Bose–Hubbard model on the ladder with unequal legs at filling 3/2

Each site of the infinite ladder with unequal legs (one leg of A sites and one of B sites) holds any number of bosons, n = b†b. An A site (1/2 of all) has 2 AA bonds and 1 rung bond, and a B site has 2 BB bonds and 1 rung bond.
H = −Σ_AA K_ij − ¼ Σ_BB K_ij − Σ_rung K_ij + Σ u_i, with K_ij = b_i†b_j + h.c. and u = 2n(n − 1), to which B sites add n.
Bound e, the lowest energy per site at mean density ⟨n⟩ = 3/2.

Bounds and percentage ranges are rounded outwards (lower ends down, upper ends up). Gaps and other percentages come from the printed numbers.

Anderson's bound writes H as a sum of overlapping cluster Hamiltonians h, each at least its lowest level. A chemical potential handles the density: replacing u by v = u − 2.6n shifts e by −3.9. Each h conserves N = Σ n, so small N can be diagonalized (levels at or near the minimum are rounded down, to certified floors). For the tail of large N, h is bounded by a sum of one-site floors, since ±K_ij ≤ n_i + n_j.
An AA bond has h = −K₁₂ + (1/3)(v₁ + v₂). On |2, 1⟩, |3, 0⟩ (symmetrized) it is [−49/15, −√3; −√3, 1.4]. For N = 0…5 the lowest levels are 0, −1.867, −3.175, −3.839, −3.8621, −3.233. For whole n the floor is (2/3)n² − (38/15)n ≥ n − 4.6 on each end, so h ≥ N − 9.2, which is at least −3.2 from N = 6 on.
A BB bond has h = −¼K₁₂ + (1/6)(v₁ + v₂). On |2, 1⟩, |3, 0⟩ (symmetrized) it is [−19/30, −¼√3; −¼√3, 1.2]. For N = 0…3 the lowest levels are 0, −0.517, −0.801, −0.73. For whole n the floor is (1/3)n² − 0.85n ≥ 0.2n − 23/30 on each end, so h ≥ 0.2N − 23/15, which is at least −0.7334 from N = 4 on.
A rung bond, from A to B, has h = −K₁₂ + (1/3)v₁ + (2/3)v₂. On |0, 3⟩, |1, 2⟩, |2, 1⟩, |3, 0⟩ it is [4.8, −√3, 0, 0; −√3, −1/3, −2, 0; 0, −2, −22/15, −√3; 0, 0, −√3, 1.4]. For N = 0…4 the lowest levels are 0, −1.972, −3.188, −3.503, −2.954. For whole n the floor is (2/3)n² − (38/15)n ≥ n − 4.6 on A and (4/3)n² − 3.4n ≥ n − 52/15 on B, so h ≥ N − 121/15, which is at least −3.0667 from N = 5 on.
So e ≥ 3.9 + 1/2 × (−3.8621) + 1/2 × (−0.801) + 1/2 × (−3.503) ≥ −0.184.

For the star of bonds around an A site, let h be 0.7u − 2.24n at the centre, plus the mean of 0.27u − 0.59n − K over its 2 AA neighbours, plus 0.55u − 1.56n − 0.81K for its rung neighbour. For N = 0…11 the lowest levels are 0, −2.805, −4.47, −5.517, −6.245, −6.722, −6.9553, −6.954, −6.723, −6.265, −5.582, −4.675. For whole n the floor is 1.4n² − 5.45n ≥ 1.2n − 7.7 on the centre, 0.27n² − 1.065n ≥ 1.2n − 4.74 on each of 2 tips and 1.1n² − 2.92n ≥ 1.2n − 3.84 on one tip, so h ≥ 1.2N − 21.02, which is at least −6.62 from N = 12 on.
For the star of bonds around a B site, let h be 0.33u − n at the centre, plus the mean of 0.12u − 0.32n − 0.25K over its 2 BB neighbours, plus 0.03u − 0.05n − 0.19K for its rung neighbour. For N = 0…10 the lowest levels are 0, −0.767, −1.026, −1.217, −1.349, −1.419, −1.425, −1.371, −1.26, −1.089, −0.86. For whole n the floor is 0.66n² − 1.77n ≥ 0.2n − 1.31 on the centre, 0.12n² − 0.345n ≥ 0.2n − 0.61 on each of 2 tips and 0.06n² − 0.3n ≥ 0.2n − 1.04 on one tip, so h ≥ 0.2N − 3.57, which is at least −1.37 from N = 11 on.
The stars add up to H with u replaced by u − 2.88n, so e ≥ 4.32 + 1/2 × (−6.9553) + 1/2 × (−1.425) ≥ 0.129.

Trial states bound e from above. The best Gutzwiller product of one-site states that was found has probabilities P(0), P(1), … ≈ 0.044, 0.348, 0.444, 0.146, 0.017, 0.001, <0.001, … with |⟨b⟩| = 1.23 on A, and 0.092, 0.592, 0.288, 0.027, 0.001, <0.001, … with |⟨b⟩| = 0.98 on B. From its unrounded amplitudes, on-site energy 3.364 and hopping −2.958 give, allowing 0.001 for rounding errors, e ≤ 0.407. Products of clusters of 2 sites, holding all the rung bonds, give 0.354. Matrix-product states of bond dimension 2, 4, 8 and 12 give 0.292, 0.268, 0.262 and 0.262.

In the table, a cluster's bonds first have equal weights within a class, each with its share of its ends. Then each u, n and bond gets its own weight. The chemical potential is optimized for every entry. Sectors up to the listed N are certified one by one, on symmetric states, which hold the lowest level by Perron–Frobenius. A double star is a bond and every bond that touches it. 'With all neighbours' adds every adjacent site, and all bonds among them. An asterisk means that the tail's floor is reached, so a higher N could do better. Gaps from the reweighted bounds to 0.262 are relative to T = 3.02, the size of the hopping energy in the matrix-product state.
clusters | sites | N ≤ | states in the largest sector | e ≥ (equal) | e ≥ (reweighted) | gap | seconds
bonds | 2, 2, 2 | 24 | 25 | −0.181 | −0.120* | 13% | 0.4
stars | 4, 4 | 12 | 252 | 0.097 | 0.132 | 4.3% | 1
4-rings | 4 | 12 | 231 | 0.075 | 0.075 | 6.2% | 0.2
double stars | 6, 6, 6 | 18 | 16852 | 0.145 | 0.189 | 2.4% | 17
two 4-rings on one bond | 6 | 18 | 17017 | 0.165 | 0.178 | 2.8% | 5
bonds with all neighbours | 6, 6, 6 | 18 | 17017 | 0.165 | 0.195 | 2.2% | 16

Once averaged over the lattice's symmetries, a state has the same ⟨n⟩, ⟨u⟩ and ⟨K⟩ throughout each class, and reweighting exploits that. The optimum of the equally weighted bonds with all neighbours has these uncertified averages (leaving out a cluster whose bonds' best weights are nearly 0, where any missing share lies):
part | averages | its best share of the class's u or K
α: 2 A sites of degree 3 | ⟨n⟩ = 1.78, ⟨u⟩ = 4.08 | 0.87
β: 2 A sites of degree 1 | ⟨n⟩ = 1.88, ⟨u⟩ = 4.43 | 0.12
γ: 2 B sites of degree 2 | ⟨n⟩ = 1.28, ⟨u⟩ = 2.79 | 0.95
1 AA bond α–α | ⟨K⟩ = 3.11 | 0.51
2 AA bonds α–β | ⟨K⟩ = 3.31 | 0.48
2 rung bonds α–γ | ⟨K⟩ = 2.59 | 0.97
1 BB bond γ–γ | ⟨K⟩ = 1.98 | 0.90
δ: 2 B sites of degree 3 | ⟨n⟩ = 1.20, ⟨u⟩ = 2.45 | 0.03
ε: 2 B sites of degree 1 | ⟨n⟩ = 1.09, ⟨u⟩ = 1.74 | <0.01
ζ: 2 A sites of degree 2 | ⟨n⟩ = 1.71, ⟨u⟩ = 3.56 | <0.01
1 BB bond δ–δ | ⟨K⟩ = 1.81 | 0.04
2 BB bonds δ–ε | ⟨K⟩ = 1.62 | 0.03
2 rung bonds δ–ζ | ⟨K⟩ = 2.46 | 0.01
1 AA bond ζ–ζ | ⟨K⟩ = 3.08 | <0.01
After reweighting, ⟨u⟩ = 3.84 to 3.86 on A sites, ⟨u⟩ = 2.62 to 2.66 on B sites, ⟨K⟩ = 3.09 on AA bonds, ⟨K⟩ = 2.54 on rung bonds and ⟨K⟩ = 1.96 on BB bonds. Leaving the weights of n, of u or of the bonds unoptimized gives 0.174, 0.171 or 0.171. With all weights free, also making equivalent sites agree on every P(n) up to n = 5 gives 0.196. Thus 0.196 ≤ e ≤ 0.262, and the Gutzwiller bound is too high by 4.8% to 7.0% of T.

With the hopping scaled by s, using reweighted stars:
s | e ≥ | Gutzwiller e ≤ | its largest |⟨b⟩|
1/4 | 2.200 | 2.307 | 0.97
1/2 | 1.590 | 1.769 | 1.12
3/4 | 0.887 | 1.121 | 1.19
5/4 | −0.660 | −0.352 | 1.26
3/2 | −1.477 | −1.142 | 1.29
2 | −3.165 | −2.785 | 1.32
As e is concave in s, the true hopping energy at s = 1 is at least (−3.165 − 0.262)/1 = −3.427 and at most (0.262 − 1.59)/0.5 = −2.656.